Building the Kantorovich potential of five electrons on 8 sites of a simple cubic lattice

A finite lattice model has five electrons, at most two per site. The sites are A (0,0,0), B (1,0,0), C (0,1,0), D (1,1,0), E (2,1,0), F (1,0,1), G (2,0,1), H (1,1,1). The softened Coulomb pair energy 240/(r + 1) is rounded to w = 120, 99, 88, 80, 74, 70 at squared distances r² = 1, 2, 3, 4, 5, 6. A pair on one site has w = 240. The mean occupations are ρ = A 0.65, B 1.05, C 1.05, D 0.65, E 0.35, F 0.5, G 0.3, H 0.45. A plan is a mixture of configurations (lists of occupied sites) with these means, and V is the least mean repulsion of any plan. No quantum state with these occupations has less.

The pair energies are
    A   B   C   D   E   F   G   H
A 240 120 120  99  74  99  74  88
B     240  99 120  99 120  99  99
C         240 120  80  88  70  99
D             240 120  99  88 120
E                 240  88  99  99
F                     240 120 120
G                         240  99
H                             240

Given any potential u on the sites, call a configuration's repulsion minus its sum of u its net energy. If c is the lowest of the 504 net energies, averaging gives V ≥ c + Σ u_i ρ_i. Start from the Hartree potential Σ_j w_ij ρ_j, rounded: u = A 610, B 681, C 650, D 644, E 516, F 588, G 494, H 575. The lowest is ABCDF, with c = 1084 − 610 − 681 − 650 − 644 − 588 = −2089, so V ≥ −2089 + 3094.2 = 1005.2.

If every lowest configuration has at most k electrons in a set S, but ρ(S) > k, raising u on S by δ gains δ(ρ(S) − k), until a fuller configuration ties. Each step scans many sets for an S with a large gain. It lists the configurations that are lowest, then one that ties with them soonest and its present net energy.
1. S = BCEFGH has ρ = 3.7 but gets 3 from ABCDF. ABCEF has 4 there, at 987 − 610 − 681 − 650 − 516 − 588 = −2058, so δ = 31. Now u = (610, 712, 681, 644, 547, 619, 525, 606), c = −2182, V ≥ 1026.9.
2. S = BCG has ρ = 2.4 but gets 2 from ABCDF, ABCEF. ABCGH has 3 there, at 967 − 610 − 712 − 681 − 525 − 606 = −2167, so δ = 15. Now u = (610, 727, 696, 644, 547, 619, 540, 606), c = −2212, V ≥ 1032.9.
3. S = BCDEH has ρ = 3.55 but gets 3 from ABCDF, ABCEF, ABCGH. ABCEH has 4 there, at 977 − 610 − 727 − 696 − 547 − 606 = −2209, so δ = 3. Now u = (610, 730, 699, 647, 550, 619, 540, 609), c = −2221, V ≥ 1034.55.
4. S = BCDEG has ρ = 3.4 but gets 3 from ABCDF, ABCEF, ABCEH, ABCGH. ABCDG has 4 there, at 1009 − 610 − 730 − 699 − 647 − 540 = −2217, so δ = 4. Now u = (610, 734, 703, 651, 554, 619, 544, 609), c = −2233, V ≥ 1036.15.
5. S = B has ρ = 1.05 but gets 1 from ABCDF, ABCDG, ABCEF, ABCEH, ABCGH. BBCEH has 2 there, at 1112 − 734 − 734 − 703 − 554 − 609 = −2222, so δ = 11. Now u = (610, 745, 703, 651, 554, 619, 544, 609), c = −2244, V ≥ 1036.7.
6. S = CDEFGH has ρ = 3.3 but gets 3 from ABCDF, ABCDG, ABCEF, ABCEH, ABCGH, BBCEH, BBCGH. BCCEF has 4 there, at 1081 − 745 − 703 − 703 − 554 − 619 = −2243, so δ = 1. Now u = (610, 745, 704, 652, 555, 620, 545, 610), c = −2247, V ≥ 1037.

The lowest configurations can now be mixed into ρ, and such a plan attains the bound:
probability | configuration | repulsion | sum of u
0.3 | ABCDG | 120 + 120 + 99 + 74 + 99 + 120 + 99 + 120 + 70 + 88 = 1009 | 3256
0.25 | BCDFH | 99 + 120 + 120 + 99 + 120 + 88 + 99 + 99 + 120 + 120 = 1084 | 3331
0.15 | ABCEH | 120 + 120 + 74 + 88 + 99 + 99 + 99 + 80 + 99 + 99 = 977 | 3224
0.1 | ABCDF | 120 + 120 + 99 + 99 + 99 + 120 + 120 + 120 + 88 + 99 = 1084 | 3331
0.1 | ABCEF | 120 + 120 + 74 + 99 + 99 + 99 + 120 + 80 + 88 + 88 = 987 | 3234
0.05 | BBCEH | 240 + 99 + 99 + 99 + 99 + 99 + 99 + 80 + 99 + 99 = 1112 | 3359
0.05 | BCCEF | 99 + 99 + 99 + 120 + 240 + 80 + 88 + 80 + 88 + 88 = 1081 | 3328
Hence V = 0.3·1009 + 0.25·1084 + 0.15·977 + 0.1·1084 + 0.1·987 + 0.05·1112 + 0.05·1081 = 1037, which is 509.82 below the mean field, ½Σ_ij w_ij ρ_i ρ_j ≈ 1546.82. Relative to that 509.82, the gap was 6.2% initially, 2.0% after step 1, 0.48% after step 3 and 0.059% after step 5.